A lower bound on the ¹P° energy of Fe²²⁺, starting from three moments of the distance between electrons

In Fe²²⁺, N = 4 electrons move around a fixed nucleus of charge Z = 26. In atomic units their nonrelativistic Hamiltonian is H = Σ h_i + Σ 1/r_ij, with h = −½∇² − Z/r and the second sum over the 6 pairs. We bound E, the lowest energy with total spin S = 0, orbital angular momentum L = 1 and odd parity, in the continuum and not just in a basis set. H conserves those and the z components of S and L, so we fix them all. States and levels of H always mean those of this sector. Working is shown rounded, but the final bounds have been verified in interval arithmetic from the exact integrals. Bounds on E are rounded outwards, and the windows between them come from the printed numbers. Some other working uses unrounded values, so its last digits may not match, and a number printed as zero may only be small.

Shells and pairs
The levels of h are −Z²/2n², which is −338 for the K shell (1s) and −84.5 for the L shell (2s and 2p). Call everything orthogonal to them external, or X. There h ≥ −Z²/18 = −37.56. The lowest occupation of the shells is K²L², with a one-electron energy of −(5/4)Z² = −845. Its only ¹P° term comes from the configuration 1s² 2s 2p.

The mean of any function of r₁₂ in a pair state is a combination of the direct and exchange radial integrals F^k and G^k of its k-th Legendre component. For Z = 1 these are:
integral | r₁₂ | 1/r₁₂ | 1/r₁₂²
F⁰(1s,1s) | 35/16 | 5/8 | 2/3
F⁰(1s,2s) | 1007/162 | 17/81 | 0.09007
G⁰(1s,2s) | −896/19683 | 16/729 | 512/10935
F⁰(1s,2p) | 2549/486 | 59/243 | 0.08833
G¹(1s,2p) | −896/2187 | 112/2187 | 256/3645
F⁰(2s,2p) | 2001/256 | 83/512 | 17/420
G¹(2s,2p) | −837/256 | 45/512 | 3/56

They scale as 1/Z, Z and Z². Here are the pair states at Z = 26, with the mean number of pairs that the ¹P° term has in each.
pair | number | integrals | ⟨r₁₂⟩ | ⟨1/r₁₂⟩ | ⟨1/r₁₂²⟩
1s² ¹S | 1 | F⁰ | 0.08413 | 16.25 | 450.7
1s2s ¹S | 1/2 | F⁰ + G⁰ | 0.2373 | 6.027 | 92.54
1s2s ³S | 3/2 | F⁰ − G⁰ | 0.2408 | 4.886 | 29.23
1s2p ¹P° | 1/2 | F⁰ + (1/3)G¹ | 0.1965 | 6.757 | 75.54
1s2p ³P° | 3/2 | F⁰ − (1/3)G¹ | 0.2070 | 5.869 | 43.88
2s2p ¹P° | 1 | F⁰ + (1/3)G¹ | 0.2587 | 4.977 | 39.43

The upper bound
Summed over the pairs, the repulsion is 16.25 + (1/2)·6.027 + (3/2)·4.886 + (1/2)·6.757 + (3/2)·5.869 + 4.977 = 43.75, so the hydrogenic state has the energy −801.25. With Z − q in place of Z in its orbitals, it has −(5/4)(Z² − q²) + 1.683(Z − q). That is least at q = 0.673, and gives E ≤ −801.81. Hydrogenic orbitals with the separate charges 25.7 for 1s, 24.7 for 2s and 24.1 for 2p, made orthogonal in order of n, give E ≤ −802.16.

A first lower bound
Bazley's inequality says that 1/r₁₂ ≥ Π(Π r₁₂ Π)⁻¹Π for any projector Π on pair states. For each pair we may choose Π according to where the other electrons are, since that commutes with everything that acts on the pair. Take Π to project on the KK, KL or LL pair states, whichever makes the number of K electrons 2. The resulting Hamiltonian conserves the occupation of the shells. With two K electrons, each pair within the K and L shells keeps a repulsion of 1/⟨r₁₂⟩. All other pairs keep nothing.

In K²L² the repulsion kept is 11.89 + (1/2)·4.214 + (3/2)·4.152 + (1/2)·5.090 + (3/2)·4.831 + 3.865 = 33.88, which gives an energy of −811.12. In K²LX, the K and L electrons must have spin 1/2. Of such terms, 1s² 2s ²S keeps the least repulsion, 11.89 + (1/2)·4.214 + (3/2)·4.152 = 20.22. In the same way, each other occupation that occurs in the sector has a floor under its energy.
occupation | one-electron energy ≥ | lowest term | repulsion kept | floor
K²LX | −798.06 | 1s² 2s ²S | 20.22 | −777.83
K²X² | −751.11 | 1s² ¹S | 11.89 | −739.23
KL³ | −591.50 | – | 0 | −591.50
KL²X | −544.56 | – | 0 | −544.56
KLX² | −497.61 | – | 0 | −497.61
L⁴ | −338.00 | – | 0 | −338.00
L³X | −291.06 | – | 0 | −291.06
L²X² | −244.11 | – | 0 | −244.11
Of the remaining occupations that symmetry doesn't rule out, KX³ has the lowest floor, −450.67.
Every floor is higher, so E ≥ −811.13.

Spending the spare energy
The other occupations have energy to spare, and we can trade it for more repulsion in the lowest one. Write V = 1/r₁₂, W = Π(Π r₁₂ Π)⁻¹Π and Q = 1 − Π. Bazley's inequality loses Δ = ΠVΠ − W. For any operator Y, expanding (1 − r₁₂Y)†V(1 − r₁₂Y) ≥ 0 gives V ≥ Y + Y† − Y†r₁₂Y. With Y = (1 − τ)W + τVΠ, that is V ≥ ΠVΠ − (1 − τ)²Δ + τ(QVΠ + ΠVQ). The last term takes the pair out of Π, and we remove it by completing a square with any κ > 0:
V ≥ ΠVΠ − (1 − τ)²Δ − τ²σ²/κ − κQ, where σ² = ΠV²Π − (ΠVΠ)².
The best τ is Δκ/(Δκ + σ²), which recovers τΔ. In return, a pair that is outside Π now attracts with strength κ. We use this only where the other electrons' shells are those of K²L² less a pair in Π, with its own κ and τ for KK, KL and LL pairs, and keep Bazley's inequality elsewhere.

For example, 1s2p ³P° has Δ = 5.869 − 1/0.2070 = 1.04 and σ² = 43.88 − 5.869² = 9.44. For small κ a class of pairs recovers about κΔ²/σ². Q can be divided as well. Let a pair with both electrons external pay κ′ in place of κ. If σ′² is the share of σ² that comes from such states, then σ²/κ becomes (σ² − σ′²)/κ + σ′²/κ′. Finding σ′² takes further exact integrals, beyond the three moments. Summed over the pairs:
pairs | Δ | σ² | σ′² | Δ²/σ²
KK | 4.36 | 187 | 130 | 0.10
KL | 4.40 | 65.2 | 24.1 | 0.30
LL | 1.11 | 14.7 | 8.67 | 0.084

Each other occupation pays for every pair whose removal leaves the same shells as removing a pair from K²L². Its spare energy, the height of its floor above −811.12, has to cover both that payment and the gain in the bound.
occupation | spare energy | payment
K²LX | 33.29 | 2κ_KL + κ_LL
K²X² | 71.90 | κ′_LL
KL³ | 219.6 | 3κ_KK + 3κ_KL
KL²X | 266.6 | κ_KK + 2κ_KL
KLX² | 313.5 | κ′_KL
L⁴ | 473.1 | 6κ_KK
L³X | 520.1 | 3κ_KK
L²X² | 567.0 | κ′_KK

The occupation with the least to spare for each payment is K²LX. A unit of its spare energy buys at first 0.30/2 = 0.15 from KL pairs or 0.084 from LL pairs, if κ′ = κ. It pays nothing for KK pairs, so only the other occupations limit κ_KK. We optimize the prices in several forms, to two digits, and note which occupation has the least left over.
form | κ_KK | κ_KL | κ_LL | κ′_KK | κ′_KL | κ′_LL | least left over | gain
all equal | 10 | 10 | 10 | 10 | 10 | 10 | K²LX | 3.08
only KK pairs | 72 | 0 | 0 | 72 | 0 | 0 | KL³ | 2.74
only KK and KL pairs | 57 | 14 | 0 | 57 | 14 | 0 | K²LX | 4.63
only KK and LL pairs | 72 | 0 | 29 | 72 | 0 | 29 | KL³ | 3.50
κ′ = κ in each class | 60 | 11 | 6.2 | 60 | 11 | 6.2 | K²LX | 4.78
all free | 61 | 10 | 5.5 | 560 | 300 | 65 | KL³ | 6.22

The proof
KK pairs: σ²/κ is 57.1/61 + 130/560 = 1.17, so take τ = 0.79 ≈ 4.36/(4.36 + 1.17). The loss is 0.21²·4.36 + 0.79²·1.17 = 0.921.
KL pairs: σ²/κ is 41.1/10 + 24.1/300 = 4.19, so take τ = 0.51 ≈ 4.40/(4.40 + 4.19). The loss is 0.49²·4.40 + 0.51²·4.19 = 2.15.
LL pairs: σ²/κ is 5.99/5.5 + 8.67/65 = 1.22, so take τ = 0.48 ≈ 1.11/(1.11 + 1.22). The loss is 0.52²·1.11 + 0.48²·1.22 = 0.582.
So K²L² keeps a repulsion of 43.75 − 3.65 = 40.10, for an energy of −804.90. After paying, the lowest other floors are −591.50 − 3·61 − 3·10 = −804.50 for KL³, −739.23 − 65 = −804.23 for K²X² and −244.11 − 560 = −804.11 for L²X².

Result
−804.90 ≤ E ≤ −802.16. The window of 2.74 is 6.3% of the hydrogenic state's repulsion, where Bazley's inequality alone left 8.97. For comparison, we try the hydrogenic states of four other terms, each at its best q. Only 1s² 2s² with 1s² 2p² ¹S comes out below our window. It has a repulsion of 1.559Z, so with q = 0.624 its energy is at most −804.94. That proves that the lowest ¹P° state lies at least 0.04 above the lowest ¹S state.